Entropy of a three-colour plaquette model on the square lattice

Each site of the infinite square lattice has one of the colours a, b, c. Counting the distinct colours in it, each 2×2 block has Boltzmann weight 1 with one colour or two colours; and is otherwise forbidden. Bound κ = lim Z^(1/N), where Z sums these weights on a rectangle of N sites with free boundaries. The entropy per site is ln κ.

Bounds are rounded outwards (lower ones down, upper ones up). Gaps and percentages come from the printed numbers.

Let λₙ and μₙ be the growth factors of Z per row on an open strip and on a cylinder, with rows of n sites. Building Z column by column instead uses a matrix S that is symmetric, because the weights are mirror symmetric. Rayleigh's principle for S, with half of a strip as trial vector, gives κ^(n−m) ≥ λₙ/λₘ for odd m < n, and tr Sⁿ gives κⁿ ≤ μₙ for even n (Calkin–Wilf).

Each growth factor is the top eigenvalue of a transfer matrix T. Rows equivalent under spatial symmetry or any permutation of the states form one class, as do those joined by a slash, which continue alike. Entry (i, j) sums the weights of all rows of class j that can follow one of class i. Rows that are forbidden, or that nothing can follow, are left out.

Strip of 1, on a alone: λ₁ = 3.
Strip of 2, on aa, ab: T = [3 4; 2 2], so λ₂ = (5 + √33)/2 ≈ 5.3723. Closing it changes nothing, so μ₂ = λ₂.
Strip of 3, on aaa, aab, aba, abc: T = [3 8 4 2; 2 5 2 1; 2 4 2 0; 1 2 0 1] has the characteristic factor x⁴ − 11x³ + 5x² + 11x − 2, so λ₃ ≈ 10.421.
Cylinder of 3, on aaa, aab, abc: T = [3 12 0; 2 6 0; 0 0 1] has the characteristic factor x² − 9x − 6, so μ₃ = (9 + √105)/2 ≈ 9.6235.
Strip of 4, on aaaa, aaab, aaba, aabb, aabc, abab/abba, abac, abbc, abca: T = [3 8 8 4 4 8 4 2 0; 2 5 5 3 2 4 2 1 0; 2 5 4 2 1 4 1 1 0; 2 6 4 2 2 4 2 2 1; 1 2 1 1 2 0 1 1 1; 2 4 4 2 0 4 0 0 0; 1 2 1 1 1 0 1 1 0; 1 2 2 2 2 0 2 1 0; 0 0 0 1 2 0 0 0 1] maps (172, 105, 92, 103, 36, 81, 34, 47, 9) to (3526, 2149, 1884, 2115, 739, 1662, 694, 959, 184), so 959/47 ≤ λ₄ ≤ 2115/103. Numerically, λ₄ ≈ 20.490.
Cylinder of 4, on aaaa, aaab, aabb/abab, aabc, abac: T = [3 16 12 0 4; 2 9 6 0 1; 2 8 6 0 0; 0 0 0 3 0; 1 2 0 0 1] has the characteristic factor x⁴ − 19x³ + 7x² + 57x − 18, so μ₄ ≈ 18.456.

Each eigenvalue lies between a Rayleigh quotient and the largest ratio (Tv)ᵢ/vᵢ of a positive vector (Collatz–Wielandt), and what follows uses those enclosures unrounded, or the exact values. The table takes the best m, and gives the least gap so far in ln κ over the entropy, Δ ≈ 0.70 per site.
n | m | κ ≥ | κ ≤ | gap/Δ | time
2 | 1 | 1.7907 | 2.3179 | 37% | <0.01 s
3 | 1 | 1.8637 | – | 31% | <0.01 s
4 | 3 | 1.9662 | 2.0727 | 7.5% | <0.01 s
5 | 3 | 1.9743 | – | 6.9% | <0.01 s
6 | 5 | 1.9907 | 2.0363 | 3.2% | 0.01 s
7 | 5 | 1.9933 | – | 3.0% | <0.01 s
8 | 7 | 1.9994 | 2.0248 | 1.8% | 0.07 s
9 | 7 | 2.0006 | – | 1.7% | 0.06 s
10 | 9 | 2.0037 | 2.0199 | 1.2% | 0.7 s
11 | 9 | 2.0045 | – | 1.1% | 1 s
12 | 11 | 2.0063 | 2.0175 | 0.80% | 12 s

The trial vector may also weight the states a, b, c along each side of the strip: (0, 1, 1) lifts √(λ₃/λ₁) from 1.8637 to 2.0044, and (0, 1, 1) lifts √(λ₅/λ₃) from 1.9743 to 2.0120.

Altogether 2.0120 ≤ κ ≤ 2.0175, so 0.6991 ≤ ln κ ≤ 0.7019. Averaging each interaction independently, like Pauling, gives κ ≈ 3 × 5/9 = 1.6667, whose logarithm lies 27% of Δ below the lower bound.